A sum of squares for two coupled anharmonic coordinates

(a) A particle in two dimensions has H = −∇² + V with V = x⁴/4 − xy/2 + y²/4 (ħ²/2m = 1). E₀ is its lowest energy. Enclose E₀ between a sum of squares and a Gaussian.
(b) As in (a), with V = x⁴/2 − xy/2 + y²/4.
(c) As in (a), with V = 9x⁴ − xy/2 + y²/4.

Bounds are rounded outwards (lower ones down, upper ones up). Gaps and percentages come from the rounded numbers as printed.

(a) For any real vector field W, H = ΣAᵢ†Aᵢ + U with Aᵢ = ∂ᵢ + Wᵢ and U = V + div W − |W|². So E₀ ≥ min U.

W = (x/3, y/3) has div W = 2/3 and |W|² = x²/9 + y²/9, so
  U = x⁴/4 − x²/9 − xy/2 + 5y²/36 + 2/3
    = (1/4)(x² − 11/9)² + (1/2)(x − y/2)² + y²/72 + 95/324
and E₀ ≥ 95/324 > 0.293.

W = (16x/25 − 11y/50, 11y/25 − 11x/50) has div W = 27/25 and |W|² = 229x²/500 − 297xy/625 + 121y²/500, so
  U = x⁴/4 − 229x²/500 − 31xy/1250 + y²/125 + 27/25
    = (1/4)(x² − 24/25)² + (11/500)(x − 31y/55)² + 139y²/137500 + 531/625
and E₀ ≥ 531/625 > 0.849.

Upper bound. Let ψ² be Gaussian with covariance C = [[α, κ], [κ, β]] and mean 0, so that its kinetic energy is tr C⁻¹/4. Here ⟨V⟩ = 3α²/4 − κ/2 + β/4. With α = 2/3, β = 4/3 and κ = 1/3, E₀ ≤ (3/7 + 3/14) + (1/3 − 1/6 + 1/3) = 8/7 < 1.143.

So 0.849 ≤ E₀ ≤ 1.143, a gap of 25% of the zero-point energy (1.17). Numerically (uncertified) E₀ ≈ 1.1105. On the same scale the lower bounds 0.293 and 0.849 miss it by 70% and 22%, and the upper by 2.8%.

(b) W = (x/3, y/3) has div W = 2/3 and |W|² = x²/9 + y²/9, so
  U = x⁴/2 − x²/9 − xy/2 + 5y²/36 + 2/3
    = (1/2)(x² − 11/18)² + (1/2)(x − y/2)² + y²/72 + 311/648
and E₀ ≥ 311/648 > 0.479.

W = (x/2, y/4) has div W = 3/4 and |W|² = x²/4 + y²/16, so
  U = x⁴/2 − x²/4 − xy/2 + 3y²/16 + 3/4
    = (1/2)(x² − 7/12)² + (1/3)(x − 3y/4)² + 167/288
and E₀ ≥ 167/288 > 0.579.

W = (4x/5 − y/5, 9y/20 − x/5) has div W = 5/4 and |W|² = 17x²/25 − xy/2 + 97y²/400, so
  U = x⁴/2 − 17x²/25 + 3y²/400 + 5/4
    = (1/2)(x² − 17/25)² + 3y²/400 + 2547/2500
and E₀ ≥ 2547/2500 > 1.018.

Upper bound. Here ⟨V⟩ = 3α²/2 − κ/2 + β/4. With α = 1/2, β = 5/4 and κ = 1/4, E₀ ≤ (5/9 + 2/9) + (3/8 − 1/8 + 5/16) = 193/144 < 1.341.

So 1.018 ≤ E₀ ≤ 1.341, a gap of 24% of the zero-point energy (1.33). Numerically (uncertified) E₀ ≈ 1.3037. On the same scale the lower bounds 0.479, 0.579 and 1.018 miss it by 62%, 54% and 21%, and the upper by 2.8%.

(c) W = (x/3, y/3) has div W = 2/3 and |W|² = x²/9 + y²/9, so
  U = 9x⁴ − x²/9 − xy/2 + 5y²/36 + 2/3
    = 9(x² − 5/81)² + (x − y/4)² + 11y²/144 + 461/729
and E₀ ≥ 461/729 > 0.63.

W = (2x, y/3) has div W = 7/3 and |W|² = 4x² + y²/9, so
  U = 9x⁴ − 4x² − xy/2 + 5y²/36 + 7/3
    = 9(x² − 1/4)² + (1/2)(x − y/2)² + y²/72 + 85/48
and E₀ ≥ 85/48 > 1.77.

W = (2x − y/10, 9y/20 − x/10) has div W = 49/20 and |W|² = 401x²/100 − 49xy/100 + 17y²/80, so
  U = 9x⁴ − 401x²/100 − xy/100 + 3y²/80 + 49/20
    = 9(x² − 9/40)² + (1/25)(x − y/8)² + 59y²/1600 + 3191/1600
and E₀ ≥ 3191/1600 > 1.99.

Upper bound. Here ⟨V⟩ = 27α² − κ/2 + β/4. With α = 1/6, β = 1 and κ = 0, E₀ ≤ (3/2 + 1/4) + (3/4 + 1/4) = 11/4 = 2.75.

So 1.99 ≤ E₀ ≤ 2.75, a gap of 28% of the zero-point energy (2.70). Numerically (uncertified) E₀ ≈ 2.699. On the same scale the lower bounds 0.63, 1.77 and 1.99 miss it by 77%, 34% and 26%, and the upper by 1.9%.